Ground state of 16 particles with the inverse-cube repulsion 1/r³ in a 2D Mexican-hat trap

16 identical classical particles move in 2 dimensions, each with the energy U = ρ⁴/4 − ρ²/2 at distance ρ from the centre. Each of the 120 pairs adds v = 1/r³, with r the straight-line distance. Enclose the lowest energy E₀ over all configurations.

Bounds, including the cost of any other n, are rounded outwards (lower ones down, upper ones up). Gaps come from the printed bounds.

The tangent in r² at r = 2.12 gives v ≥ 0.26238 − 0.035028r² (rounded outwards). As Σ_pairs r² ≤ 16 Σρ², each particle is left with U − 0.560448ρ² ≥ −1.1246, and E₀ ≥ 13.4. A regular 16-gon at ρ = 1.89 has the distances 0.737, 1.447, 2.1, 2.673, 3.143, 3.492, 3.707, 3.78. Unrounded, they give v = 2.49, 0.330, 0.108, 0.0524, 0.0322, 0.0235, 0.0196, 0.0185, with U = 1.4039, so E₀ ≤ 71.6.

The best of 600 numerical descents (one mirror line), with its particles grouped by ρ, and with distances and energies from the unrounded positions:
particles | ρ | azimuths φ (°) | nearest r | ΣU | Σv within
5 | 0.88 to 0.89 | 35 107 180 253 325 | 1.04 | −1.191 | 5.491
11 | 1.81 to 1.93 | 0 33 66 98 131 163 197 229 262 294 327 | 1.03 to 1.06 | 14.441 | 11.664
Pairs between rows add 14.631. The total, verified and rounded up, gives E₀ ≤ 45.036.

Let K(x, x′) = Σ_m K_m(ρ, ρ′) cos m(φ − φ′). If each K_m is a positive semidefinite form in a few functions of ρ, then Σ_ij K, with i = j included, is a sum of squares. Subtracting it and sharing the one-body terms among the pairs gives E₀ ≥ 120 min [v − 2K(x, x′) + W(x) + W(x′)] with W = [U − K(x, x)]/15. With functions adapted to the trial configuration above, a semidefinite program picks K at sampled positions, and the minimum is then bounded rigorously on small cells, and far out by the growth of U. Its dual, the relaxed optimum, is a pair distribution that no configuration need have. The table gives its (uncertified) particle count and mean ρ in zones cut midway between the rows above. Gaps are relative to 16a|v′(a)| = 42.7, with a = 1.04 the median nearest distance.
functions for m = 0, 1, … | relaxed optimum | lower bound | gap | seconds
3 2 1 1 | 3.17 at 0.92, 12.83 at 1.68 | 30.0 | 35% | 3.8
4 2 2 2 1 1 | 2.71 at 0.62, 13.29 at 1.7 | 36.44 | 20% | 4.6
5 4 3 3 2 2 1 1 1 | 4.58 at 0.85, 11.42 at 1.83 | 43.60 | 3.4% | 4.8
7 5 5 4 4 4 3 3 2 2 1 1 1 | 4.98 at 0.89, 11.02 at 1.87 | 44.946 | 0.21% | 11
9 7 7 6 6 5 5 5 4 4 3 3 3 2 2 2 1 1 1 | 5 at 0.89, 11 at 1.87 | 44.975 | 0.14% | 19

A harmonic costs nothing on a thin ring where its own sum vanishes. On the trial's largest row, the unrounded angles give Σ_ij cos m(φ − φ′) = 0.0004, 3×10⁻⁷, 6×10⁻⁸, 1×10⁻⁵, 0.02, 0.03, 9×10⁻⁶, 7×10⁻⁷, 2×10⁻⁵, 0.04, 120.73, 0.05, 4×10⁻⁷, 4×10⁻⁷ for m = 1 to 14. Most of the best kernel's gap of 0.061 is lost in passing from sampled positions to whole cells.

The number n of particles with ρ < 1.375 is 5 in the trial and 5 in the best kernel's relaxed optimum. Once n is fixed, pairs with two, one or no particles there can have separate minima. For n = 5 a new kernel gives 10 × 0.368852 + 55 × 0.37555 + 55 × 0.375331 ≥ 44.986. One more kernel is made for n = 0 to 4 together and one for n = 6 to 16 together (46 s in all), and each n takes the best bound from any kernel, the earlier ones included:
n | E, at least
0 to 2 | 46.673
3 | 46.087
4 | 45.452
5 | 44.986
6 | 45.325
7 | 45.723
8 to 16 | 46.116
Every ground state thus has n = 5, and any other n costs at least 0.28 more. In all, 44.986 ≤ E₀ ≤ 45.036, a gap of 0.12% against the tangent's 74%.